Random isotopes in a harmonic chain of linked squares: the zero-point energy

Atoms of mass 1 on the infinite chain of linked squares (rings ABAB, each joined to the next by a link between A sites) have one displacement x each. An A site (1/2 of all) has 2 ring bonds and 1 link bond, and a B site has 2 ring bonds. A bond costs ½K(x_i − x_j)², with K = 4 (ring) and 1 (link). Independently, with probability 1/2, each A atom has its mass multiplied by 1/9.
Bound the quantum ground-state energy per atom, e, with ħ = 1.

Bounds and ranges, including those in percent, are rounded outwards (lower ends down, upper ends up). Gaps and other percentages come from the printed bounds.

Let ξ = 1 or 9 be the factor on an A atom's inverse mass, so that ξ_k = ⟨ξᵏ⟩ = 5, 41, 365, 3281. With D the force-constant matrix in mass-weighted coordinates, e = ½ tr √D per atom. This is 1.311591 to 1.311640 if every ξ = 1, and 2.746471 to 2.746539 if every ξ = 9. It is jointly concave in the ξ's and, as a trace norm, jointly convex in their square roots. By Jensen's inequality, the uniform crystal with ξ = 5 gives e ≤ 2.18780, and that with ξ = 4 = ⟨√ξ⟩² gives e ≥ 2.01673. With Φ the force constants, D has the spectrum of D′ = √Φ M⁻¹ √Φ, which is linear in the ξ's. Raising one ξ lowers D′^(−1/2), and with it the slope of e in any other, so e is also concave in the probability. Two pure domains thus give e ≥ 1/2 × 1.311591 + 1/2 × 2.746471 ≥ 2.02903.

At most μ₀ = 1 mode per atom can have ω > 0. The moments μ_k = tr Dᵏ per atom are sums over closed walks on the atoms. Staying has the weight 9/m on A and 8/m on B, and stepping along a bond −K/m. Using one A atom j times brings a factor ξ_j:
μ₁ = 4 + (9/2)ξ₁ = 53/2
μ₂ = 32 + 32ξ₁ + (81/2)ξ₂ + ½ξ₁² = 1865
μ₃ = 256 + 384ξ₁ + 432ξ₂ + (729/2)ξ₃ + (27/2)ξ₁ξ₂ = 155698
μ₄ = 2048 + 4096ξ₁ + 5632ξ₂ + 1024ξ₁² + 5184ξ₃ + 64ξ₁ξ₂ + (6561/2)ξ₄ + 162ξ₁ξ₃ + (163/2)ξ₂² = 13380292

Now 2e sums ω over the modes, and μ_k sums ω²ᵏ. By Hölder's inequality, e ≤ ½√(μ₀μ₁) ≤ 2.5740 and e ≥ ½√(μ₁³/μ₂) ≥ 1.5794. Polynomials that are nonnegative for ω ≥ 0 and have no odd power beyond ω, summed over the modes, do better:
(ω − 3)²(ω − 9)²(ω² + 24ω + 171) = ω⁶ − 207ω⁴ + 19035ω² − 93312ω + 124659 ≥ 0, so 186624e ≤ 124659μ₀ + 19035μ₁ − 207μ₂ + μ₃, or e ≤ 2.1366.
ω(ω − 4)²(ω − 9)²(205ω³ + 5330ω² + 48109ω + 158184) = 205ω⁸ − 41066ω⁶ + 2758285ω⁴ − 85710960ω² + 205006464ω ≥ 0, so 410012928e ≥ 85710960μ₁ − 2758285μ₂ + 41066μ₃ − 205μ₄, or e ≥ 1.8976.

Such polynomials with n double roots need the moments up to μ_2n, and the best roots are Gauss nodes. The moments are exact, from an expansion in the fluctuations of ξ with the listed number of terms.
n | μ_2n/μ_(2n−1) | terms | e ≥ | e ≤ | gap/upper bound | seconds from n − 1 to n
2 | 85.9 | 52 | 1.922 | 2.128 | 9.7% | 0.002
3 | 87.2 | 104 | 1.970 | 2.100 | 6.2% | 0.002
4 | 88.1 | 214 | 1.985 | 2.058 | 3.5% | 0.002
5 | 88.9 | 412 | 1.995 | 2.052 | 2.8% | 0.002
6 | 89.6 | 716 | 2.004 | 2.039 | 1.7% | 0.004
8 | 90.8 | 2184 | 2.0191 | 2.0366 | 0.86% | 0.007
10 | 91.8 | 6072 | 2.0238 | 2.0344 | 0.52% | 0.02
12 | 92.5 | 16352 | 2.0252 | 2.0327 | 0.37% | 0.04
14 | 93.0 | 44032 | 2.0273 | 2.0323 | 0.25% | 0.1
16 | 93.4 | 113504 | 2.02794 | 2.03199 | 0.20% | 0.4
The moments haven't caught up with the lower bound from uniform crystals, and 2.02903 ≤ e ≤ 2.03199.

The random mixture lies at most 0.15% above two pure domains. At other probabilities, with n = 15 or the domains for the lower bound:
probability | μ₁ | μ₂ | e ≥ | e ≤ | excess over domains
0.1 | 12.1 | 455.72 | 1.45507 (domains) | 1.45723 | at most 0.15%
0.25 | 17.5 | 983 | 1.67031 (domains) | 1.67306 | at most 0.17%
0.75 | 35.5 | 2751 | 2.38775 (domains) | 2.39028 | at most 0.11%
0.9 | 40.9 | 3284.52 | 2.60298 (domains) | 2.60485 | at most 0.072%